The anatomy of a DQG certificate for HPAl with Al–P–H at 105°, (9e, 9o)

The model geometry is Cs, with these bond lengths in Å: Al–P 2.18; P–H 1.46. Angle: H–P–Al 74°. From there the angle Al–P–H is set to 105°. H is the Coulomb Hamiltonian of 9 electrons in the 9 natural orbitals of a ²A′ CASSCF/def2-SVP solution, with 10 inner orbitals (8 a′, 2 a″) kept full. This finite model is defined by its integrals in double precision, and its lower bounds say nothing about the continuum.

Orbitals (Cs labels; main atomic weights; outer means beyond the valence shells):
1 (a′): σ(Al–P, P–H); P 3s 64%, Al 3s 13%
2 (a′): σ(P–H); P 3p 50%, H 1s 40%
3 (a″): π(Al–P); P 3p 72%, Al 3p 27%
4 (a′): mixed; P 3p 43%, Al 3s 39%
5 (a′): mixed; Al 3p 42%, P 3p 29%
6 (a″): π*(Al–P); Al 3p 68%, P 3p 28%
7 (a′): σ*(Al–P, P–H); Al 3p 42%, P 3p 26%
8 (a′): σ*(Al–P, P–H); P 3p 32%, H 1s 29%, Al 3p 17%
9 (a′): partly outer

The determinant Φ with occupations |222210000⟩ and unpaired spins up lies at −582.9825 hartree. E is H's lowest doublet eigenvalue, in millihartree (mEh) from there, and −E will be called the correlation energy. Which spin and symmetry blocks of the D, Q and G conditions carry the lower bound, and which squares hold its slack?

Energy bounds are rounded outwards (lower ones down, upper ones up). The gaps and percentages that follow come from the printed numbers, except the channels' shares in Φ and Ψ, which are rounded to add up to 100%.

⟨H⟩ is linear in the one- and two-electron density matrices (the moments), so its minimum under conditions that every state obeys is a lower bound, here certified in interval arithmetic. The minimizing moments are called the optimum. With annihilators a, occupations n = a†a and their total N, ⟨B†B⟩ ≥ 0 for any linear combination B of monomials aa (D), a†a† (Q) or a†a (G). For aaa (T1) or a†aa (T2), the three-electron terms cancel in ⟨B†B + BB†⟩ ≥ 0. T2′ is ⟨B†B + CC†⟩ ≥ 0, where C is of type a†aa and B adds single annihilators to it. The moments are averaged over the doublet (Φ's and Ψ's below, too), and obey the sum rules ⟨S²⟩ = 3/4 and ⟨X(N − 9)⟩ = 0 for X = 1 or a†a. So the 9 electrons form 12 singlet and 24 triplet pairs, as do the 9 holes. The singlet operators are P(p,q) = (a_p↑a_q↓ + a_q↑a_p↓)/√2, P(p,p) = a_p↑a_p↓ and C(p,q) = (a†_p↑a_q↑ + a†_p↓a_q↓)/√2, and the triplets are represented by R(p,q) = a_p↑a_q↑ and M(p,q) = a†_p↑a_q↓. Each condition thus splits into a singlet and a triplet channel, which are matrices with a row for each operator.

Full CI (4,508 ²A′ functions) gives a state Ψ with the leading weights |222210000⟩ 0.902, |220212000⟩ 0.015, |221121000⟩ 0.014, |222110100⟩ 0.0067, |221111100⟩ 0.0056, |202210110⟩ 0.0049 and occupations 1.990, 1.963, 1.932, 1.931, 1.014, 0.075, 0.048, 0.029, 0.019. Another doublet lies only about 28 mEh higher, so an optimum may resemble a mixture of states more than Ψ. Ψ proves E ≤ −84.324 and is numerically exact, so a lower bound's gap to that is its own slack. DQG gives E ≥ −121.3 in 0.7 s, a gap of 36.976 mEh, or 44% of the correlation energy.

The multipliers found write H − L = Σ w B†B, with L the bound and w ≥ 0 in mEh, up to the sum rules and the spin average. So in Φ the squares add up to −L = 121.3 mEh. These are the largest, with the leading terms of each normalized B (all such details are uncertified).
block | terms of B that annihilate Φ | its other terms | w | ⟨B†B⟩ in Φ | product
G singlet A′ | 0.34 C(3,6) + 0.29 C(2,9) + 0.28 C(1,2) + … | 0.22 C(2,2) − 0.21 C(5,5) + 0.13 C(6,3) + 0.13 C(5,4) − 0.10 C(4,4) + … | 804 | 0.045 | 36.2
G singlet A′ | 0.48 C(2,8) + 0.44 C(2,7) + 0.29 C(4,9) + … | −0.17 C(2,2) + 0.09 C(6,3) + 0.09 C(5,4) + 0.08 C(7,2) + 0.08 C(8,2) + … | 539 | 0.038 | 20.5
Q singlet A′ | 0.65 P†(1,1) + 0.39 P†(2,2) − 0.38 P†(1,4) + … | 0.08 P†(9,9) + 0.08 P†(7,7) + 0.08 P†(6,6) + 0.07 P†(8,8) − 0.06 P†(5,7) + … | 341 | 0.027 | 9.21
D singlet A′ | 0.59 P(8,8) + 0.48 P(9,9) + 0.41 P(7,7) + … | 0.12 P(2,2) + 0.08 P(4,4) + 0.07 P(1,1) + 0.05 P(3,3) + 0.03 P(4,5) + … | 203 | 0.029 | 5.89
That is 59% of the sum.

In Ψ they add up to the gap, and the bound would be exact if every B annihilated Ψ. These are the largest there.
block | terms of B that annihilate Φ | its other terms | w | ⟨B†B⟩ in Ψ | product
G singlet A′ | 0.34 C(3,6) + 0.29 C(2,9) + 0.28 C(1,2) + … | 0.22 C(2,2) − 0.21 C(5,5) + 0.13 C(6,3) + 0.13 C(5,4) − 0.10 C(4,4) + … | 804 | 0.0038 | 3.06
G singlet A′ | 0.40 C(4,7) + 0.39 C(1,5) − 0.34 C(2,9) + … | −0.17 C(5,5) + 0.16 C(1,1) − 0.13 C(4,4) + 0.10 C(2,2) + 0.08 C(5,1) + … | 284 | 0.0070 | 1.99
G singlet A′ | 0.48 C(2,8) + 0.44 C(2,7) + 0.29 C(4,9) + … | −0.17 C(2,2) + 0.09 C(6,3) + 0.09 C(5,4) + 0.08 C(7,2) + 0.08 C(8,2) + … | 539 | 0.0031 | 1.67
G singlet A″ | 0.46 C(4,6) − 0.46 C(1,3) − 0.32 C(6,8) + … | 0.08 C(6,4) − 0.05 C(8,3) − 0.03 C(6,1) − 0.03 C(6,2) − 0.02 C(7,3) + … | 224 | 0.0075 | 1.68
That is 23% of the sum.

Each channel's share of those two sums, over all its squares before rounding, and the bound without it:
channel | rows | in Φ | in Ψ | E ≥ without it | factor on the gap
D singlet | 45 | 11% | 10% | −127.5 | ×1.17
D triplet | 36 | < 1% | 7% | −122.5 | ×1.03
Q singlet | 45 | 18% | 18% | −141.5 | ×1.55
Q triplet | 36 | < 1% | < 1% | −121.3 | ×1.00
G singlet | 81 | 59% | 42% | −675 | ×16.0
G triplet | 81 | 12% | 23% | −131.9 | ×1.29

Without the G singlet, the optimum violates G, for example on orbitals 7 [σ*(Al–P, P–H)] and 9 [partly outer]. Take B₁ = a†₇↑a₉↑ and B₂ = a†₇↓a₉↓.
rounded mean of | Ψ | optimum
B₁†B₁ = (1−n₇↑)n₉↑ = n₉↑ − n₇↑n₉↑ | 0.008 | −0.022
B₂†B₂ = (1−n₇↓)n₉↓ = n₉↓ − n₇↓n₉↓ | 0.008 | −0.022
B₁†B₂ = a†₉↑a₇↑a†₇↓a₉↓ = −a†₇↓a†₉↑a₉↓a₇↑ | 0.000 | −0.081
The last column's −0.022 for B₁ is already impossible, and the cross term makes it worse. For B = B₁ + B₂, ⟨B†B⟩ = −0.022 − 0.022 − 2×0.081 = −0.206, against 0.016 in Ψ.

Without the Q singlet, the optimum violates Q, for example on orbital 3 [π(Al–P)]. For B = a†₃↑a†₃↓, B†B = (1−n₃↑)(1−n₃↓) = 1 − n₃↑ − n₃↓ + n₃↑n₃↓ has the mean 0.018 in Ψ, but −0.086 in that optimum.

Without the G triplet, the optimum violates G, for example on orbitals 1 [σ(Al–P, P–H)] and 4 [mixed]. Take B₁ = a†₄↑a₁↓ and B₂ = a†₁↑a₄↓.
rounded mean of | Ψ | optimum
B₁†B₁ = n₁↓(1−n₄↑) = n₁↓ − n₁↓n₄↑ | 0.034 | 0.027
B₂†B₂ = (1−n₁↑)n₄↓ = n₄↓ − n₁↑n₄↓ | 0.004 | −0.002
B₁†B₂ = a†₁↓a₄↑a†₁↑a₄↓ = −a†₁↑a†₁↓a₄↓a₄↑ | −0.003 | −0.014
The last column's −0.002 for B₂ is already impossible, and the cross term makes it worse. For B = B₁ + 2B₂, ⟨B†B⟩ = 0.027 − 4×0.002 − 4×0.014 = −0.037, against 0.038 in Ψ.

Without the D singlet, the optimum violates D, for example on orbitals 4, 5 [mixed] and 7 [σ*(Al–P, P–H)]. Take B₁ = a₄↓a₄↑, B₂ = a₅↓a₅↑ and B₃ = a₇↓a₇↑.
rounded mean of | Ψ | optimum
B₁†B₁ = n₄↑n₄↓ | 0.944 | 0.937
B₂†B₂ = n₅↑n₅↓ | 0.020 | 0.133
B₃†B₃ = n₇↑n₇↓ | 0.009 | 0.011
B₁†B₂ = a†₄↑a†₄↓a₅↓a₅↑ | −0.001 | 0.016
B₁†B₃ = a†₄↑a†₄↓a₇↓a₇↑ | −0.068 | −0.115
B₂†B₃ = a†₅↑a†₅↓a₇↓a₇↑ | −0.001 | −0.034
For B = B₁ + B₂ + 6B₃, the last column gives ⟨B†B⟩ = 0.937 + 0.133 + 36×0.011 + 2×0.016 − 12×0.115 − 12×0.034 = −0.290, against 0.458 in Ψ.

Without the D triplet, the optimum violates D, for example on orbitals 3 [π(Al–P)] and 6 [π*(Al–P)]. For B = a₆↑a₃↑, B†B = n₃↑n₆↑ has the mean 0.007 in Ψ, but −0.004 in that optimum.

Dropping a single symmetry block of G gives these lower bounds, and factors on the gap.
symmetry | rows | singlet | triplet
A′ | 53 | −672 (×15.9) | −131.0 (×1.26)
A″ | 28 | −129.2 (×1.21) | −122.1 (×1.02)

Adding three-index channels to DQG, one at a time:
added | rows | E ≥ | gap closed | seconds
T1 doublet | 240 | −100.22 | 57% | 1.3
T1 quartet | 84 | −114.9 | 17% | 0.7
T2′ doublet | 738 | −85.916 | 96% | 12
T2′ quartet | 324 | −102.80 | 50% | 1.8
all four | 1386 | −85.915 | 96% | 13